The double occupancy of C4 in vinylene carbonate from energy bounds alone

Vinylene carbonate, C₃H₂O₃, is the planar ring O–C(O)–O–CH–CH, numbered 1 to 5 in that order, with O6 on C2. The ring atoms lie on a circle in the yz plane, with z pointing from its centre to C2 and numbers increasing from +z towards +y, and outside bonds are radial. Its bonds, and their symmetric copies, are O1–C2 = 1.37, O3–C4 = 1.36, C4–C5 = 1.35, C2–O6 = 1.19 and C–H = 1.09 Å. Ĥ is the Coulomb Hamiltonian of 8 π electrons (36 more are frozen) in 6 orbitals: π₁² π₂² π₃² π₄² of Hartree–Fock (RHF) in cc-pVDZ, and the 2 virtual π combinations closest to the STO-3G space. Its rounded integrals define a finite-basis problem, not the continuum one. Energies are in mEh, with totals counted from E(RHF) = −339.356 Eh. The Fock levels are π₁ −727 (28% each on O1 and O3), π₂ −592 (46% each on O1 and O3), π₃ −533 (57% on O6), π₄ −362 (33% each on C4 and C5), π₅ 250 (46% each on C4 and C5) and π₆ 259 (60% on C2). Percentages are uncertified weights of orbitals on atoms and, below, of vectors in excitations i → a of the RHF determinant (only the largest are listed).

ψ is the lowest of 57 ¹A₁ states (in C₂v), and A is the double occupancy of C4, n↑n↓ in its atomic π orbital, averaged over its C₂v images. Operators are projected on these states. Atomic orbitals are the valence STO-3G functions, projected on the active orbitals and Löwdin-orthogonalized. Enclose ⟨A⟩ in ψ from the concavity of the lowest energy of Ĥ + λA, using a sharp floor under the second level and these trial states, found anew at each λ in fixed orbitals: Ritz vectors in the Hartree–Fock determinant's Krylov spaces. Bounds are rounded outwards. Widths are taken from the printed bounds; other table entries, intermediate steps and diagnostics use unrounded values.

As exceptions, the worked example's bounds on ⟨A⟩, its δ, each λ* and ratios quoted in the text come from the printed numbers. The Ritz bound U is rounded up, and Temple's L down.

The RHF value is 0.286. A's spectrum lies between A₋ = 0 and A₊ = 1. With ψ as a trial state, the lowest ¹A₁ level of Ĥ + λ(A − 0.29) obeys E₀(λ) ≤ E₀(0) + λ(⟨A⟩ − 0.29). So ⟨A⟩ is enclosed by a Ritz bound U ≥ E₀(0) and Temple's L = E − σ²/(β − E) ≤ E₀(±λ), where E and σ are a trial state's mean energy and spread. β is the second level (at λ = 0, 87% π₄ → π₆) rounded down, and is proved by an untimed Cholesky factorization after lifting the lowest state. λ is in mEh.

Krylov 4 (4 functions) has U = −49.501. At λ = 100, L = −58.6105 − 16.902²/(329 + 58.6105) ≈ −59.348, so ⟨A⟩ ≥ 0.29 + (−59.348 + 49.501)/100 ≈ 0.191. At λ = −100, L = −42.1683 − 14.977²/(359 + 42.1683) ≈ −42.728, so ⟨A⟩ ≤ 0.29 + (−49.501 + 42.728)/100 ≈ 0.223.
λ | E | σ | β | L | ⟨A⟩
−500 | −31.990 | 17.2 | 385 | −32.699 | ≤ 0.257
−200 | −36.691 | 15.1 | 369 | −37.253 | ≤ 0.229
−100 | −42.168 | 15.0 | 359 | −42.728 | ≤ 0.223
−50 | −45.608 | 15.2 | 352 | −46.191 | ≤ 0.224
−20 | −47.890 | 15.5 | 348 | −48.495 | ≤ 0.240
0 | −49.502 | 15.7 | 345 | −50.123 | –
20 | −51.184 | 15.9 | 342 | −51.825 | ≥ 0.173
50 | −53.840 | 16.2 | 337 | −54.514 | ≥ 0.189
100 | −58.610 | 16.9 | 329 | −59.348 | ≥ 0.191
200 | −69.400 | 18.4 | 311 | −70.295 | ≥ 0.186
500 | −110.742 | 23.1 | 248 | −112.231 | ≥ 0.164

Summed over excited states, the uncertified curvature −E₀″(0) is χ = 2×0.140²/561 (80% π₂ → π₅) + 2×0.145²/687 (84% π₄² → π₅²) + 2×0.0643²/946 (35% π₃ π₄ → π₅²) + 2×0.0751²/1074 (44% π₁ π₄ → π₅²) + … ≈ 0.000179. If the uncertainty δ = U − L(0) = 0.622 and χ stayed constant, ±λ would give a width of 2δ/λ + χλ, which is least, 0.030, at λ* = √(1.244/0.000179) ≈ 83. Of the actual 0.032, rounding aside, about 58% comes from curvature, 29% from the errors of L and the rest from the error of U. Upper bounds E cannot replace L: doing so at λ = ±2 would claim [0.207465, 0.207821], and miss the true 0.207389.

For each trial space, trying round λ in a range set by λ*, the excitation gap and A's spread, and with the width in units of 0.0790, the distance from RHF's 0.2864 to the uncertified true 0.2074:
trial | dimension | ms each | δ | λ* | best λ tried | lower | upper | width
RHF | 1 | <0.1 | 130 | 1200 | ±500 | A₋ | 0.45 | 5.7
Krylov 2 | 2 | <0.1 | 17 | 440 | ±500 | 0.07 | 0.28 | 2.7
Krylov 4 | 4 | 0.1 | 0.62 | 83 | ±100 | 0.191 | 0.223 | 0.41
Krylov 6 | 6 | 0.2 | 0.034 | 19 | ±20 | 0.2038 | 0.2109 | 0.090
Krylov 8 | 8 | 0.3 | 0.0015 | 4.1 | ±5 | 0.2066 | 0.2082 | 0.020

From Krylov 4 to Krylov 8, δ shrinks 410-fold and the width 20-fold. The RHF value, 0.28637, is first excluded by Krylov 2, and Krylov 8 proves that correlation in this space lowers ⟨A⟩ by 0.0781 to 0.0798.